Quantum bond vibrations in a C₂₄H₁₈⁺ skeleton with two six-membered rings and two seven-membered rings

In a Su–Schrieffer–Heeger model without Coulomb terms, 23 π electrons in all, each of spin ½, move on 24 carbon atoms, bonded along 1–2–3–4–5–6–7–8–9–10–11–12–1, 4–10, 7–19–20–21–22–23–24–19, 9–13–14–15–16–17–18–13. The one-electron matrix h has −t on each of the 27 bonds, and each t is the coordinate of its own untruncated oscillator, with the potential (t − 1)²/κ and the quantum ω. In units of an unstrained bond's hopping, κ = 0.5 and ω = 0.1. Enclose the ground energy E, counted from the free oscillators' zero-point energy.

Bounds are rounded outwards (lower ones down, upper ones up), and both terms of a bond's energy are rounded so as to lower it. The tables' gaps come from the printed numbers.

At t = 1, det(x + h) = x(x − 1)²(x + 1)²(x² − 3)(x¹⁷ − 22x¹⁵ + 198x¹³ − 943x¹¹ − 4x¹⁰ + 2573x⁹ + 48x⁸ − 4082x⁷ − 204x⁶ + 3659x⁵ + 370x⁴ − 1694x³ − 290x² + 312x + 80). The occupied Hückel levels are −2.431, −2.166, −2.058, −1.732, −1.551, −1.431, −1.164, −1.000, −1.000, −0.915, −0.794, 0, the last singly, which before rounding give −32.483. A Lewis structure that doubles 1–12, 2–3, 4–5, 6–7, 8–9, 10–11, 13–18, 14–15, 16–17, 19–24, 20–21, at t = 1.5, gives E ≤ −11·2.5 = −27.5.

At any geometry the electrons' energy is at least −tr|X| − μ, with X = h − μ, and tr|X| ≤ tr(A + XA⁻¹X)/2 for every matrix A > 0. That is quadratic in the t's, so H lies above a set of softened harmonic oscillators. For μ = 0 and a diagonal A, each atom adds −A/2. A bond gains −ct², with c the mean of 1/A on its two atoms, and its ground energy is −c/(1 − κc) + (ω/2)(√(1 − κc) − 1).
A = 2, as in McClelland's bound, gives E ≥ −24·1 − 27(0.6667 + 0.0067) = −42.1818. Better, take A = 1.9 on the 18 atoms with two bonds and 2.3 on the six atoms with three bonds:
13 bonds of type 2–2: c = 10/19, 1 − κc = 14/19, energy −0.7143 − 0.0071
ten bonds of type 2–3: c = 210/437, 1 − κc = 332/437, energy −0.6326 − 0.0065
four bonds of type 3–3: c = 10/23, 1 − κc = 18/23, energy −0.5556 − 0.0058
So E ≥ −(18·1.9 + 6·2.3)/2 − 13·0.7214 − 10·0.6391 − 4·0.5614 = −42.0148.

From above, relaxing the bonds to t = 1 + κp, with p the bond order, moves the levels to −3.10, −2.81, −2.69, −2.28, −2.01, −1.84, −1.53, −1.34, −1.34, −1.21, −1.07, −2e-4, at an elastic cost of 4.985. From the unrounded levels, that determinant gives E ≤ −37.461, and mixing in states with one phonon and one electron–hole pair gives E ≤ −37.534 (50 ms). The tables give upper minus lower bound relative to the upper bound's gain over Hückel, here 5.051. The choice A = |X|, with μ at the Fermi level, makes the inequality exact at one geometry, but here μ lies on the half-filled level, so |X| is singular. The first two rows are worked above, and the last bound is a separate certificate with a full matrix A.
A | E ≥ | gap
a number | −42.1818 | 92%
by number of bonds | −42.0148 | 89%
optimized (40 ms) | −37.902 | 7.3%

The optimized A leaves frequencies of 0.52 to 0.88 times ω. Against the determinant it loses 0.441, 26% of that in the potential's minimum and 74% in zero-point energy, while the phonon admixture gains 0.073. Uncertified:
bonds | relaxed t | mean t in the lower bound
1–2, 1–12 | 1.31 | 1.31
2–3, 11–12 | 1.34 | 1.33
3–4 | 1.27 | 1.27
4–5 | 1.25 | 1.25
4–10 | 1.26 | 1.25
5–6 | 1.37 | 1.36
6–7 | 1.27 | 1.26
7–8, 13–14, 13–18, 19–20, 19–24 | 1.30 | 1.30
7–19, 9–13 | 1.19 | 1.19
8–9 | 1.32 | 1.32
9–10 | 1.23 | 1.23
10–11 | 1.28 | 1.28
14–15, 17–18, 20–21, 23–24 | 1.34 | 1.34
15–16, 16–17, 21–22, 22–23 | 1.33 | 1.33

one change | range of relaxed t | E ≥, optimized A | E ≤ | gap
ω = 0.03 | as above | −37.653 | −37.484 | 3.4%
ω = 0.3 | as above | −38.495 | −37.653 | 16%
ω = 0.5 | as above | −39.029 | −37.751 | 24%
ω = 1 | as above | −40.256 | −37.941 | 42%
κ = 0.1 | 1.04 to 1.07 | −33.612 | −33.495 | 12%
κ = 0.2 | 1.08 to 1.14 | −34.695 | −34.506 | 9.3%
κ = 0.3 | 1.12 to 1.22 | −35.769 | −35.516 | 8.3%
κ = 1.2 | 1.43 to 1.94 | −45.326 | −44.583 | 6.1%
κ = 1.5 | 1.52 to 2.23 | −48.522 | −47.608 | 6.0%